Weighted clusters for the spin-1/2 XXZ model on a six-coordinated hexagonal net, J = (1, 0.5), Δ = 1.5

Spins 1/2 sit on an infinite six-coordinated hexagonal net. Its 3D cell has three sites (A1 to A3), and A2(−1,−1,0) is A2 shifted by (−1,−1,0) cells. Each cell's nine bonds form two symmetry classes:
class 1, J₁ = 1: A1–A2, A1–A2(−1,−1,0), A1–A3(0,0,1), A1–A3(−1,0,1), A2–A3, A2–A3(0,1,0) (making a connected net)
class 2, J₂ = 0.5: A1–A1(2,1,0), A2–A2(1,2,0), A3–A3(1,−1,0) (making chains)
H = Σ J (SˣᵢSˣⱼ + SʸᵢSʸⱼ + Δ SᶻᵢSᶻⱼ) counts each bond once, with Δ = 1.5 and ħ = 1. Bound the ground-state energy per site, e.

Bounds are rounded outwards (lower ones down, upper ones up), and a tiny safety margin can shift even round values. Unless stated otherwise, gaps and percentages come from the printed numbers.

Let t₁, t₂ be the means of ⟨SˣSˣ + SʸSʸ⟩ over each class and z₁, z₂ those of ⟨SᶻSᶻ⟩ over each class. Then e = 2t₁ + 0.5 t₂ + 3z₁ + 0.75 z₂. One bond splits by its total Sᶻ, with levels −0.875, 0.125, 0.375 in class 1; −0.4375, 0.0625, 0.1875 in class 2. Term by term, e ≥ −2 × 0.875 − 0.4375 = −2.1875.

Any state bounds e from above. These repeat a unit along the given cell vectors, perhaps with commuting or disjoint gates on top, so that interval arithmetic can evaluate them on the infinite lattice.
optimized unit | repeated by | e ≤
twelve unentangled spins | (1,2,1) (1,2,−1) (1,0,0) | −0.5846
twelve spins with 36 commuting gates exp(−iθSᶻSᶻ), one a bond, in local axes | (1,2,1) (1,2,−1) (1,0,0) | −0.7048
one 12-site cluster | (1,2,1) (1,2,−1) (1,0,0) | −0.6587
one 12-site cluster joined by three 4-site gates | (1,2,0) (1,0,0) (0,0,2) | −0.7007

For Anderson's cluster bound, spread one cell's total couplings, 6 for t₁, 1.5 for t₂, 9 for z₁ and 2.25 for z₂, over the matching terms in a cluster, to make an operator W. Averaged over its symmetry copies, ⟨W⟩ = 3e in the ground state, so e ≥ λ/3 for its lowest eigenvalue λ. The weights can be tuned, and other terms added with weights that cancel over equivalent places, since neither changes that average. These are six of 46 clusters tried with tuned weights, each the best trade-off of bound and simplicity in its size range, except V, picked as a weaker contrast:
I, a pentagon: A1, A2, A3(0,1,0), A2(0,1,0), A2(−1,−1,0)
II, a pentagon with two of its 20 neighbours: A1, A2, A3(0,1,0), A2(0,1,0), A2(−1,−1,0), A3, A1(1,1,0)
III, a pentagon with four of its 20 neighbours: A1, A2, A3(0,1,0), A2(0,1,0), A2(−1,−1,0), A3, A1(1,1,0), A2(1,2,0), A2(−1,−2,0)
IV, a pentagon with six of its 20 neighbours: A1, A2, A3(0,1,0), A2(0,1,0), A2(−1,−1,0), A3(−1,−1,0), A1(1,2,0), A2(1,2,0), A2(−1,−2,0), A3, A1(1,1,0)
V, a class-2 bond with four of its ten neighbours and six further sites: A1, A1(2,1,0), A2, A2(1,0,0), A3(0,0,1), A3(1,1,1), A1(1,0,0), A1(1,1,0), A3(1,0,0), A3(0,1,0), A2(0,−1,1), A2(1,1,1)
VI, a pentagon with eight of its 20 neighbours and one further site: A1, A2, A3(0,1,0), A2(0,1,0), A2(−1,−1,0), A1(0,1,0), A3(−1,0,0), A2(−1,0,0), A3(−1,−1,0), A1(1,2,0), A2(1,2,0), A2(−1,−2,0), A3, A1(1,1,0)

The table has certified lower bounds on e, with the number of free weights in brackets. The gap is from a row's best bound to the best trial state's energy, relative to that energy's magnitude, 0.7048.
cluster | sites | bonds by class | equal weights | tuned weights | added pair terms | added four-site terms | gap | seconds
I | 5 | 4+1 | −1.0947 | −1.0947 (2) | none free | none free | 55% | 0.1
II | 7 | 6+1 | −1.1185 | −1.0624 (4) | −1.0420 (8) | −1.0355 (21) | 47% | 0.3
III | 9 | 6+3 | −1.1507 | −0.9759 (6) | −0.8844 (18) | not run | 25% | 0.5
IV | 11 | 10+3 | −1.0523 | −0.9452 (10) | −0.8790 (28) | not run | 25% | 1
V | 12 | 12+3 | −1.0937 | −1.0124 (6) | −0.9876 (16) | not run | 40% | 2
VI | 14 | 14+3 | −1.0053 | −0.9253 (14) | −0.8545 (60) | not run | 21% | 25
On VI, tuned weights close 27% of the gap from −1.0053 and added pair terms 24%. The 11 sites of IV beat the 12 of V by 0.1086.

Number the sites of VI from 1 to 14. Each row's terms share its weight evenly.
for | terms | equal weight | mean in a ground state of that W | tuned weight
t₁ | 1–2, 2–3 | 6/7 | −0.081 | 1.74
t₁ | 1–5, 3–4 | 6/7 | −0.339 | 0.93
t₁ | 2–13, 2–14 | 6/7 | −0.217 | 1.44
t₁ | 4–6, 5–7 | 6/7 | −0.230 | 0.67
t₁ | 4–10, 5–9 | 6/7 | −0.089 | 0.76
t₁ | 6–8, 7–8 | 6/7 | −0.270 | 0.15
t₁ | 9–12, 10–11 | 6/7 | −0.430 | 0.31
t₂ | 2–11, 2–12 | 1 | −0.099 | 1.05
t₂ | 4–5 | 0.5 | −0.064 | 0.45
z₁ | 1–2, 2–3 | 9/7 | −0.085 | 2.82
z₁ | 1–5, 3–4 | 9/7 | −0.183 | 2.07
z₁ | 2–13, 2–14 | 9/7 | −0.186 | 1.07
z₁ | 4–6, 5–7 | 9/7 | −0.128 | 0.68
z₁ | 4–10, 5–9 | 9/7 | −0.048 | 1.15
z₁ | 6–8, 7–8 | 9/7 | −0.154 | 0.38
z₁ | 9–12, 10–11 | 9/7 | −0.232 | 0.83
z₂ | 2–11, 2–12 | 1.5 | −0.083 | 1.39
z₂ | 4–5 | 0.75 | −0.046 | 0.86
Equal weights let t₁ be −0.430 on 9–12 but −0.081 on the equivalent 1–2. Tuning gives these two terms the weights 0.16 and 0.87, and both means become −0.199 in a mixture of the tuned W's lowest states. For total Sᶻ = 0, 1, 2, 3, 4, W's lowest levels are −2.7759, −2.7764, −2.7756, −2.7223, −2.5288, and no other sector goes below the least of them. With these rounded weights, interval Cholesky factorization proves W ≥ −2.7765, so e ≥ −0.9255. The table's −0.9253 comes from a separate certificate, with the weights tuned to seven decimals.

That optimum still tells apart operators that the lattice makes equivalent. Added terms equalize the sets (a), (b) and (c) in turn, each the best of up to four tried, using 15 of the 46 further free weights.
set | added terms | mean just before its turn | weight
(a) | Sᶻ₁Sᶻ₄, Sᶻ₃Sᶻ₅ | 0.017 | −0.91
(a) | Sᶻ₁Sᶻ₁₂, Sᶻ₃Sᶻ₁₁ | 0.045 | 0.22
(a) | Sᶻ₂Sᶻ₉, Sᶻ₂Sᶻ₁₀ | 0.022 | −0.29
(a) | Sᶻ₄Sᶻ₇, Sᶻ₅Sᶻ₆ | 0.034 | 0
(a) | Sᶻ₈Sᶻ₁₃, Sᶻ₈Sᶻ₁₄ | −0.113 | −0.2
(a) | Sᶻ₁₂Sᶻ₁₃, Sᶻ₁₁Sᶻ₁₄ | 0.090 | 1.18
(b) | SˣSˣ + SʸSʸ on 1–4, 3–5 | 0.013 | −0.41
(b) | SˣSˣ + SʸSʸ on 1–12, 3–11 | 0.078 | 0.15
(b) | SˣSˣ + SʸSʸ on 2–9, 2–10 | 0.029 | −0.06
(b) | SˣSˣ + SʸSʸ on 4–7, 5–6 | 0.054 | 0.04
(b) | SˣSˣ + SʸSʸ on 8–13, 8–14 | −0.082 | −0.16
(b) | SˣSˣ + SʸSʸ on 11–14, 12–13 | 0.162 | 0.44
(c) | SˣSˣ + SʸSʸ on 1–14, 3–13 | 0.084 | 0.59
(c) | SˣSˣ + SʸSʸ on 2–4, 2–5 | 0.035 | −0.42
(c) | SˣSˣ + SʸSʸ on 4–8, 5–8 | 0.031 | −0.22
(c) | SˣSˣ + SʸSʸ on 4–11, 5–12 | 0.038 | −0.07
(c) | SˣSˣ + SʸSʸ on 6–10, 7–9 | 0.104 | 0.14
(c) | SˣSˣ + SʸSʸ on 6–14, 7–13 | 0.016 | −0.02
The 18 earlier weights are now 2.52, 0.41, 2.32, 0.34, 0.32, 0.05, 0.04, 1.28, 0.22, 3.8, 1.62, 2.29, 0.49, 0.37, 0.38, 0.05, 2.06, 0.19. With this rounding, W ≥ −2.6457, so e ≥ −0.8819, a gain of 0.0436. With unrounded weights, the three steps bring 34%, 51% and 15% of the gain. The table's −0.8545 comes from a separate certificate, with all 60 free weights tuned to seven decimals.

The best lower bound is the table's entry for VI with added pair terms, whose certificate isn't printed. So −0.8545 ≤ e ≤ −0.7048, which is 0.1202 to 0.2699 below the unentangled state's −0.5846.
uncertified mean | optimum of cluster VI | best trial state | difference × coefficient in e
t₁ | −0.1813 | −0.1294 | 0.1038
t₂ | −0.1006 | −0.0563 | 0.0222
z₁ | −0.1254 | −0.1287 | −0.0099
z₂ | −0.0871 | −0.0424 | 0.0335
The last column adds up to 0.1496, which differs from cluster VI's gap of 0.1497 owing to rounding.

Retuning cluster IV, without added terms, at other values of Δ gives these bounds, beside its uncertified means:
Δ | e ≥ | t₁ | t₂ | z₁ | z₂
0 | −0.5947 | −0.25 | −0.19 | −0.07 | −0.02
0.5 | −0.6824 | −0.25 | −0.18 | −0.09 | −0.05
1 | −0.7996 | −0.23 | −0.16 | −0.11 | −0.08
2 | −1.1063 | −0.19 | −0.12 | −0.14 | −0.10
2.5 | −1.2753 | −0.18 | −0.11 | −0.14 | −0.11
3.5 | −1.6264 | −0.16 | −0.10 | −0.15 | −0.11
Used as a trial state at another Δ, the original ground state has energy e + (2z₁ + 0.5 z₂)(Δ − 1.5), which can't be below that row's bound. Since e ≤ −0.7048, Δ = 3.5 gives 2z₁ + 0.5 z₂ ≥ (−1.6264 + 0.7048)/2 ≥ −0.461 and Δ = 0 gives 2z₁ + 0.5 z₂ ≤ (−0.5947 + 0.7048)/(−1.5) ≤ −0.073.